Free energy of the four-state Potts antiferromagnet on the dice lattice

The infinite dice lattice has sites A, B and C in each cell (x,y). The bonds are A–B, A–B(−1,0), A–B(0,−1), B–C, B–C(−1,0), B–C(0,−1) and their translates, where a bare letter means cell 0. Each site has one of the colours a, b, c, d, and δᵢⱼ is 1 for equal colours and 0 otherwise. The Boltzmann weight has a factor (2/5)^δᵢⱼ for each bond. Z sums these weights on a box of N sites with free boundaries. Bound p = lim (ln Z)/N, which is −βf per site.

Bounds are rounded outwards (lower ones down, upper ones up). Gaps and percentages come from the printed numbers.

The best product state found is uniform. By Gibbs–Bogoliubov, p is at least any state's entropy plus its mean log weight, here ln 4 + (1/2) ln(2/5), so p ≥ 0.9281.

Order the sites by y, then x, then letter, and write the weight as a product of one factor W per site, which depends on that site and on a few earlier ones, its shield. Summing over the last site turns its W into a number R(shield), and so on backwards, so each site multiplies Z by between min R and max R. Moving a positive factor from some sites in one W to their translates in another leaves p unchanged, and can make R more even. Each site is numbered 0, and its shield 1, 2, … is the first k of its list, but always includes those before the semicolon, with which it interacts.
A: B(−1,0), B(0,−1); C(−1,0), C(0,−1), B(1,−1), C(1,−1), B(2,−1)
B: A, C(−1,0), C(0,−1); B(1,−1), C(1,−1), B(2,−1), B(−1,0)
C: B; C(1,−1), B(2,−1), B(1,−1), C(2,−1), C(−1,0), B(3,−1)
Shield states are listed up to permuting the colours.

With nothing moved, only the sites that interact with site 0 matter.
A: W = (2/5)^(δ₀₁ + δ₀₂), so R(aa) = 4/25 + 3 = 79/25, R(ab) = 2×2/5 + 2 = 14/5.
B: W = (2/5)^(δ₀₁ + δ₀₂ + δ₀₃), so R(aaa) = 8/125 + 3 = 383/125, R(aab) = R(aba) = R(abb) = 4/25 + 2/5 + 2 = 64/25, R(abc) = 3×2/5 + 1 = 11/5.
C: W = (2/5)^δ₀₁, and R = 2/5 + 3 = 17/5 always.
Hence 14/5 × 11/5 × 17/5 ≤ e^(3p) ≤ 79/25 × 383/125 × 17/5, and 1.013 ≤ p ≤ 1.165.

At k = 2, move factors from 2,3 of B to 0,2 of C.
A: W = (2/5)^(δ₀₁ + δ₀₂), so R(aa) = 4/25 + 3 = 79/25, R(ab) = 2×2/5 + 2 = 14/5.
B: W = (2/5)^(δ₀₁ + δ₀₂ + δ₀₃) · (5/6)^δ₂₃, so R(aaa) = 4/75 + 3×5/6 = 383/150, R(aab) = R(aba) = 4/25 + 2/5 + 2 = 64/25, R(abb) = 1/3 + 2/15 + 2×5/6 = 32/15, R(abc) = 3×2/5 + 1 = 11/5.
C: W = (2/5)^δ₀₁ · (6/5)^δ₀₂, so R(aa) = 12/25 + 3 = 87/25, R(ab) = 2/5 + 6/5 + 2 = 18/5.
Hence 14/5 × 32/15 × 87/25 ≤ e^(3p) ≤ 79/25 × 64/25 × 18/5, and 1.011 ≤ p ≤ 1.124.

At k = 4, move factors from 1,2 of A to 0,4 of B; 1,3 of A to 1,0 of C; 2,3 of A to 4,0 of C; 1,2 of B to 0,3 of A; 1,3 of B to 0,4 of A and 2,3 of B to 0,2 of C.
A: W = (2/5)^(δ₀₁ + δ₀₂) · (8/9)^δ₁₂ · (54/53)^(δ₁₃ + δ₂₃) · (10/9)^(δ₀₃ + δ₀₄), so R(aaaa) = 2.951, R(aaab) = 0.164 + 1.025 + 2×0.923 = 3.035, R(aaba) = 0.15802 + 0.98765 + 2×0.88889 ≈ 2.923, R(aabb) = 3.017, R(aabc) = 3.006, R(abaa) = R(abbb) = 2.948, R(abab) = R(abba) = 2.943, R(abac) = R(abbc) = 3.011, R(abca) = R(abcb) = 2.956, R(abcc) = 3.035, R(abcd) = 3.022.
B: W = (2/5)^(δ₀₁ + δ₀₂ + δ₀₃) · (9/8)^δ₀₄ · (9/10)^(δ₁₂ + δ₁₃ + δ₂₃), so R(aaaa) = 0.052 + 3×0.729 = 2.239, R(aaab) = 2.325, R(aaba) = R(abaa) = R(abbb) = 2.322, R(aabb) = R(abab) = R(abba) = 2.349, R(aabc) = R(abac) = R(abbc) = 0.144 + 0.360 + 1.013 + 0.900 = 2.417, R(abca) = R(abcb) = R(abcc) = 2.250, R(abcd) = 2.325.
C: W = (2/5)^δ₀₁ · (53/54)^(δ₀₁ + δ₀₄) · (10/9)^δ₀₂, so R(aaaa) = R(aaba) = 0.428 + 3 = 3.428, R(aaab) = R(aabb) = R(aabc) = 0.4362 + 0.9815 + 2 ≈ 3.418, R(abaa) = R(abba) = R(abca) = 0.385 + 1.111 + 2 = 3.496, R(abab) = R(abbb) = R(abcb) = 0.3926 + 1.0905 + 2 ≈ 3.483, and otherwise R = 3.485.
Hence, rounding outwards, 2.923 × 2.239 × 3.417 ≤ e^(3p) ≤ 3.035 × 2.417 × 3.497, and 1.035 ≤ p ≤ 1.082.

Next, arbitrary moved factors are optimized for each side separately, the lower one by a local search. The upper bound is then the Markov entropy decomposition, which replaces the entropy per site by that of a site given its shield. Gaps are relative to Δ = p − 0.9281, the gain over uniformly random states, which is 0.136 at the midpoint of the best bounds.
k | shield states | p ≥ | p ≤ | gap/Δ | time
1 | 8 | 1.013 | 1.165 | 112% | 0.07 s
2 | 9 | 1.020 | 1.124 | 76% | 0.07 s
3 | 15 | 1.028 | 1.123 | 70% | 0.08 s
4 | 45 | 1.047 | 1.072 | 18% | 0.1 s
5 | 153 | 1.0612 | 1.0685 | 5.4% | 0.1 s
6 | 561 | 1.0627 | 1.0658 | 2.3% | 0.3 s
7 | 2,145 | 1.0632 | 1.0651 | 1.4% | 5 s

Adding C(0,−1) for A, B(1,−1) for B and B(1,−1) for C at k = 4 divides the gap by 3.8, while adding C(−1,0) for A and B(2,−1) for C at k = 3 removes 8.7% of it. The Bethe approximation, 1.0613, lies 1.4% of Δ below the best lower bound. At k = 6, the upper bound is 1.165 with nothing moved, no better with one-site factors, 1.0731 with pairs, 1.0664 with triples and 1.0658 with four-site factors, as with all factors.

The local distribution that attains the k = 7 upper bound has, uncertified, ⟨δᵢⱼ⟩ = 0.111, against 0.250 in the product state. With the weight (2/5)^(δᵢⱼ) changed to w^(δᵢⱼ), the bounds on p are these.
w | product state ≥ | k = 6 ≥ | k = 6 ≤
1/6 | 0.760 | 0.923 | 0.944
1/4 | 0.798 | 0.974 | 0.986
1/3 | 0.857 | 1.0238 | 1.0293
2/5 | 0.928 | 1.0627 | 1.0658
1/2 | 1.039 | 1.1199 | 1.1211
3/5 | 1.130 | 1.17587 | 1.17624
3/4 | 1.242 | 1.257262 | 1.257300